A strict-correlation bound on the ground state of four electrons hopping on 9 sites of a diamond lattice

A finite lattice model has four spin-polarized electrons, at most one per site. With coordinates in units of 1/√3, the sites are A (6,2,0), B (1,1,1), C (5,1,1), D (3,3,1), E (2,0,2), F (0,2,2), G (4,2,2), H (3,1,3), J (2,2,4). The screened pair energy 100 exp(−r/3)/r is rounded to w = 72, 36, 28, 20, 17, 14, 12, 10, 8 at squared distances r² = 1, 8/3, 11/3, 16/3, 19/3, 8, 9, 32/3, 40/3. A trap 22r² around G gives the rounded site energies v = A 59, B 81, C 22, D 22, E 59, F 117, G 0, H 22, J 59. With n_i counting the particles on site i, the Hamiltonian is Ĥ = T + Σ v_i n_i + W, where W is the total repulsion and T hops with amplitude −t = −20 along the bonds AC, BE, BF, CG, DG, EH, GH, HJ. E₀ is its lowest eigenvalue.

Bounds are rounded outwards (lower ones down, upper ones up). Gaps come from the printed numbers.

The pair energies are
   B  C  D  E  F  G  H  J
A 12 72 28 14  8 36 17 10
B    20 36 72 72 28 36 28
C       36 28 12 72 36 17
D          28 28 72 36 28
E             36 36 72 36
F                20 28 36
G                   72 36
H                      72

Upper bounds. Without hopping, the best configuration (list of occupied sites) is CDEJ, with repulsion 36 + 28 + 17 + 28 + 28 + 36 = 173 and site energy 162, so E₀ ≤ 335. A trial vector from diagonalizing 126 states gives E₀ ≤ 262.25, with ⟨n⟩ = A 0.51, B 0.49, C 0.48, D 0.68, E 0.40, F 0.10, G 0.35, H 0.43, J 0.57 (rounding makes them total 4.01). Gaps are relative to the 72.75 that hopping gains.

Lower bounds. For any potential u, Ĥ = (T + Σ (v_i + u_i) n_i) + (W − Σ u_i n_i). The first part describes free fermions, and is at least the sum of its lowest filled levels, which are rounded down here. The second is classical, and is at least its minimum over the 126 configurations.
1. Take u = 0. The filled levels sum to −27.19 + 8.63 + 17.39 + 39.08 = 37.91. The classical minimum is 138, at ADFJ. So E₀ ≥ 175.91 (gap 119%).
2. Take u = −v, which leaves bare hopping. The filled levels sum to −42.24 − 29.93 − 20.00 − 10.97 = −103.14. The classical minimum is 173 + 162 = 335, at CDEJ. So E₀ ≥ 231.86 (gap 42%).
3. Take the mean field of the trial occupations, Σ_{j≠i} w_ij ⟨n_j⟩, rounded and shifted: u = (0, 26, 43, 29, 52, 27, 92, 75, 17). The filled levels sum to 33.89 + 45.52 + 59.09 + 76.00 = 214.50. The classical minimum is 150 − 171 = −21, at AEFG. So E₀ ≥ 193.50 (gap 95%).
4. Maximize over u, which is Kohn–Sham theory with the strictly correlated functional, and round: u = (31, 24, 66, 68, 42, 0, 98, 76, 31). The filled levels sum to 53.29 + 66.70 + 78.29 + 82.38 = 280.66. The classical minimum is 165 − 199 = −34, at ABDH (tied with ABGJ, AEGJ, BCDH, CDEJ and CDFH). So E₀ ≥ 246.66 (gap 21%).

Before u is rounded, mixtures of the free ground states and of the classical minima share one density, A 0.47, B 0.47, C 0.53, D 0.57, E 0.40, F 0.13, G 0.43, H 0.45, J 0.55 (uncertified). The determinant of the filled levels is itself a trial state, with energy at most 266.9. The gap of 15.59 has two sources: the trial vector lies 3.33 above step 4's sum of levels and 12.26 above its classical minimum. Eight of the vector's likeliest configurations are
configuration | repulsion W | Σu | W − Σu above its minimum | probability
CDEJ | 36 + 28 + 17 + 28 + 28 + 36 = 173 | 207 | 0 | 0.093
BCDH | 20 + 36 + 36 + 36 + 36 + 36 = 200 | 234 | 0 | 0.085
ABDH | 12 + 28 + 17 + 36 + 36 + 36 = 165 | 199 | 0 | 0.076
BCDJ | 20 + 36 + 28 + 36 + 17 + 28 = 165 | 189 | 10 | 0.075
ADEJ | 28 + 14 + 10 + 28 + 28 + 36 = 144 | 172 | 6 | 0.070
ABGJ | 12 + 36 + 10 + 28 + 28 + 36 = 150 | 184 | 0 | 0.059
AEGJ | 14 + 36 + 10 + 36 + 36 + 36 = 168 | 202 | 0 | 0.055
ABDJ | 12 + 28 + 10 + 36 + 28 + 28 = 142 | 154 | 22 | 0.051

Changing the hopping, with u optimized anew and each gap relative to that hopping's gain:
t | E₀ ≥, with u = 0 | E₀ ≥, best u | E₀ ≤ | gap
2 | 203.6 | 331.43 | 333.58 | 151%
5 | 202.0 | 319.68 | 326.67 | 84%
15 | 187.4 | 271.64 | 285.75 | 29%
20 | 175.9 | 246.66 | 262.25 | 21%
50 | 46.3 | 94.69 | 113.03 | 8.3%
200 | −716.1 | −676.76 | −656.49 | 2.0%